A particle in a heptomino

A · B · ·
C D E F G

A to G are unit squares. Bound the lowest eigenvalue λ of the continuum −∇² in the lettered region, with ψ = 0 on its walls. Where is the coarse lower bound's slack?

Bounds are rounded outwards (lower ones down, upper ones up). Gaps come from the printed bounds.

Enlarging the region lowers λ, so the enclosing 5×2 box gives λ ≥ π²(1/25 + 1/4) ≥ 2.862. Rounding it into a disc of the same area 7 also lowers it (Faber–Krahn), so λ ≥ 2.4048²π/7 ≥ 2.595. Along a wall-to-wall chord of length ℓ, the kinetic energy is at least π²/ℓ² per unit probability. Summed over the axis-parallel chords through a point, 1/ℓ² is 1/25 + 1/4 = 29/100 in C and E; 1/25 + 1 = 26/25 in D, F and G; 1/4 + 1 = 5/4 in A and B. So λ ≥ 29π²/100 ≥ 2.862.

The inscribed 5×1 rectangle CDEFG gives λ ≤ 26π²/25 ≤ 10.27. A better trial state mixes the normalized ground states of three rectangles, each extended by zero: u₁ on CDEFG (5×1, level 10.27), u₂ on AC (1×2, level 12.34) and u₃ on BE (1×2, level 12.34). Where they overlap, (∫uᵢuⱼ, ∫∇uᵢ·∇uⱼ) is (0.104, 0.300) for u₁u₂; (0.338, 0.970) for u₁u₃. These are rounded to the safe side, and ψ = 5u₁ + u₂ + 3u₃ has ∫ψ² ≥ 46.18 and ∫|∇ψ|² ≤ 412.25, so λ ≤ 8.928.

Hersch's method gives each shared edge its own number p, and adds p∫ψ² over that edge to the energy on one side and −p∫ψ² on the other, which changes nothing in total. Each square then separates into intervals with these Robin coefficients at their ends (∞ at walls), and λ is at least the lowest square's level. The table gives each interval's two coefficients and its ground state, with rounded constants and coordinates measured within the square, and adds up the exact levels, each rounded down.

square | x ends: ground state | y ends: ground state | level ≥
A | (∞, ∞): sin(πx) | (−1.7, ∞): sinh(1.55(1−y)) | 9.86 − 2.42 = 7.44
B | (∞, ∞): sin(πx) | (−1.7, ∞): sinh(1.55(1−y)) | 9.86 − 2.42 = 7.44
C | (∞, 0): sin(πx/2) | (∞, 1.7): sin(2.22y) | 2.46 + 4.94 = 7.40
D | (0, −1.4): cosh(1.54x) | (∞, ∞): sin(πy) | −2.36 + 9.86 = 7.50
E | (1.4, 1.6): cos(1.54x − 0.74) | (∞, 1.7): sin(2.22y) | 2.37 + 4.94 = 7.31
F | (−1.6, 1.7): sinh(1.60(1−x) + 1.7) | (∞, ∞): sin(πy) | −2.55 + 9.86 = 7.31
G | (−1.7, ∞): sinh(1.55(1−x)) | (∞, ∞): sin(πy) | −2.42 + 9.86 = 7.44

Hence λ ≥ 7.31, set by E and F. Subdividing tightens this. Each row below uses the optimal p on its grid for the lower bound, and Rayleigh–Ritz with piecewise biquadratic functions for the upper one. Graded parts grow as 1:3:5:… from both ends.

parts per side | numbers p | functions | lower | upper | gap/upper | time
1 | 6 | 13 | 7.37 | 8.26 | 11% | 7 ms
2 equal | 40 | 81 | 7.47 | 8.12 | 8.0% | 10 ms
4 equal | 192 | 385 | 7.73 | 8.05 | 4.0% | 30 ms
8 equal | 832 | 1665 | 7.87 | 8.02 | 1.9% | 70 ms
8 graded | 832 | 1665 | 7.942 | 8.008 | 0.82% | 80 ms
16 graded | 3456 | 6913 | 7.986 | 8.006 | 0.25% | 0.4 s

The certificate's 7.31 closes 86% of the gap between the chords' 2.862 and the upper bound 8.006.

With undivided squares, the best p makes all 7 levels equal, and their Lagrange multipliers act as probabilities. On the best trial state the 7 inequalities have a total slack of 8.006 − 7.37 ≈ 0.64. The shares, uncertified, are:

square | multiplier | trial probability | slack
E | 57.4% | 60.3% | 72.8%
D | 13.6% | 13.1% | 7.3%
B | 14.9% | 12.6% | 7.7%
F | 10.3% | 10.6% | 6.8%
C | 2.8% | 2.5% | 4.8%
G | 0.3% | 0.5% | <0.1%
A | 0.7% | 0.4% | 0.6%